Proving the ground-state spin of a complete bipartite graph of 2 and 5 sites as a hopping varies

The seven sites have one orbital each, and the 10 bonds are 2–3, 1–3, 1–4, 1–5, 1–6, 1–7, 2–4, 2–5, 2–6 and 2–7. The Hamiltonian is H = −t Σ hᵢⱼ + U Σ nᵢ↑nᵢ↓ + V Σ (nᵢ − 1)(nⱼ − 1), where hᵢⱼ = Σσ (c†ᵢσ cⱼσ + h.c.) hops along a bond. Here t = 1, U = 6 and V = 1.5 on the bonds, so energies are in units of t.

Let H(λ) be this Hamiltonian with the hopping on 1–3 multiplied by λ. E(S) is the finite model's lowest energy with six electrons and total spin S. Which spin is lowest at each point of 0.2 ≤ λ ≤ 2.4?

Lower bounds are rounded down, intervals where the spin is proved are rounded inwards, and those that contain a crossing outwards. Percentages come from the printed intervals.

Values on a grid prove nothing in between, but each E is a minimum of functions linear in λ, and so is concave. It therefore lies above the chord through any two lower bounds, between their points, and below the straight line ⟨H(λ)⟩ of any one trial state, whose slope is that state's hopping energy on the scaled bonds per unit λ. The lower bounds below come from verified Cholesky factorizations (the numbers of multiplets are 490 for S = 0 and 140 for S = 2; 2.1 s in all), and the lines from the lowest state at each point, rounded upwards.

λ | E(0) ≥ | line above E(0) | E(2) ≥ | line above E(2) | other spins ≥
0.2 | −4.4995 | −4.6148 + 0.5769λ | −4.3845 | −4.4056 + 0.1059λ | −4.3727
0.475 | −4.3739 | −4.5273 + 0.3231λ | −4.3735 | −4.3582 − 0.032λ | −4.2810
0.5 | −4.3662 | −4.5138 + 0.2955λ | −4.3745 | −4.351 − 0.0467λ | −4.2736
1 | −4.3945 | −3.8476 − 0.5468λ | −4.5039 | −3.9399 − 0.5639λ | −4.3519
1.5 | −4.8616 | −2.9019 − 1.3064λ | −4.9728 | −3.1653 − 1.2049λ | −4.8486
2 | −5.6115 | −2.3412 − 1.6351λ | −5.6337 | −2.8119 − 1.4108λ | −5.5850
2.1 | −5.7768 | −2.2712 − 1.6692λ | −5.7761 | −2.7553 − 1.4384λ | −5.7460
2.4 | −6.2896 | −2.1054 − 1.7433λ | −6.2188 | −2.5937 − 1.5104λ | −6.2463

The lines above E(2) from λ = 1.5 and 2 meet at λ ≈ 1.71637, at a height of −5.2334. The nearest rival chord, under E(0), is at −5.1861 there and clears both ends too, so S = 2 on that whole interval. Between λ = 2.4 and 2.1, the chord under E(2) minus the line −2.1054 − 1.7433λ above E(0) goes from 0.07052 to −0.00977, which gives S = 0 from 2.4 down to 2.137. Between λ = 2 and 2.1, the chord under E(0) minus the line −2.8119 − 1.4108λ above E(2) goes from 0.0220 to −0.00222, which gives S = 2 from 2 up to 2.090. The points were chosen one at a time, each near the middle of a long stretch that was still open. Using every interval's chords and the lines from its two ends, they decide this much:

point added | proved | share of the range left open
0.2 and 2.4 | S = 0 on (0.2, 0.28) and (2.36, 2.4) | 95%
1 | S = 0 on (0.2, 0.35) and (2.29, 2.4); S = 2 on (0.85, 1.13) | 75%
2 | S = 0 on (0.2, 0.35) and (2.13, 2.4); S = 2 on (0.85, 1.16) and (1.89, 2.07) | 59%
1.5 | S = 0 on (0.2, 0.35) and (2.13, 2.4); S = 2 on (0.85, 2.07) | 25%
0.5 | S = 0 on (0.2, 0.467) and (2.13, 2.4); S = 2 on (0.484, 2.077) | 3.2%
2.1 | S = 0 on (0.2, 0.467) and (2.099, 2.4); S = 2 on (0.484, 2.095) | 0.95%
0.475 | S = 0 on (0.2, 0.4759) and (2.0983, 2.4); S = 2 on (0.4765, 2.0959) | 0.14%

The singlet and the quintet cross somewhere in 0.4759 ≤ λ ≤ 0.4765. At λ = 0.475 their lines' slopes are 0.3231 and −0.032, so raising λ favours the quintet. The quintet and the singlet cross somewhere in 2.0959 ≤ λ ≤ 2.0983. At λ = 2.1 their lines' slopes are −1.4384 and −1.6692, so raising λ favours the singlet.